Barta's bound for the XXZ model on a butterfly with four outer sites

For 8 spins 1/2, H = Σ (−SᵢˣSⱼˣ − SᵢʸSⱼʸ + SᵢᶻSⱼᶻ) over 13 bonds: 1–2, 1–3, 1–4, 1–5, 1–6, 2–3, 2–4, 2–7, 2–8, 3–5, 3–7, 4–6, 4–8. Bound the lowest energy E with total Sᶻ = 0, and the step from E to the lowest energy with Sᶻ = 1.

Bounds are rounded outwards (lower ones down, upper ones up) unless marked “about”. Errors and the step's range come from the printed bounds.

Every exchange element is −1/2, though the graph has odd loops, so E ≥ min Hψ/ψ for any ψ > 0 on the 70 configurations with 4 spins down. If a counts antiparallel bonds, ψ = 1 has Hψ/ψ = 3.25 − a. As a is at most 9 and averages 13×2×4×4/(8×7) = 52/7, −5.75 ≤ E ≤ −4.178.

Take ψ = tᵃ with t = 1.19. Exchanging an antiparallel bond's spins adds −½t^(the change in a) to the diagonal energy. The worst configuration at each a:
a | configurations | down spins of the worst | Hψ/ψ
9 | 16 | {1,4,5,7} | −1.25 − ½(3 + 4t⁻¹ + 2t⁻²) ≥ −5.137
8 | 22 | {1,2,3,4} | −0.75 − ½(4t + 4) ≥ −5.130
7 | 16 | {1,3,6,7} | −0.25 − ½(t² + 3t + 2 + t⁻¹) ≥ −4.164
6 | 8 | {1,2,3,5} | 0.25 − ½(2t³ + t² + 2t + t⁻¹) ≥ −3.754
5 | 8 | {1,3,5,6} | 0.75 − ½(t⁴ + 2t³ + 2t²) ≥ −3.354
So E ≥ −5.137. Raising t worsens the row a = 8, and lowering it a = 9. Numerically, those values of a hold 37% and 44% of the true state's weight.

For comparison, H is half the sum of the stars of 2, 4 and 5 bonds around every site, with the minima −(2 + 2)/4, −(4 + 2)/4 and −(5 + 2)/4, so E ≥ ½(−4×1 − 2×1.5 − 2×1.75) = −5.25.

The eigenvector certifies −4.62493 ≤ E ≤ −4.62492. Barta's and Rayleigh's bounds, each optimized, with parameters counted after symmetry and errors relative to that upper end:
  tᵃ (1 parameter): −5.133 (11%) and −4.601 (0.52%)
  a factor per bond (4 parameters): −4.691 (1.4%) and −4.6222 (0.059%)
  + pairs at distance 2 (7 parameters): −4.670 (0.97%) and −4.62403 (0.019%)
  + all pairs (7 parameters): −4.670 (0.97%) and −4.62403 (0.019%)
Rayleigh's best t is about 1.335, and at its unrounded value Barta's bound is about −5.4.

With 3 spins down, such functions give [−4.414, −4.3328]. So by them alone the step lies between −4.414 + 4.62403 = 0.21003 and −4.3328 + 4.67 = 0.3372. That sector's eigenvector certifies [−4.33419, −4.33418], and the two eigenvectors narrow the difference to [0.29073, 0.29075].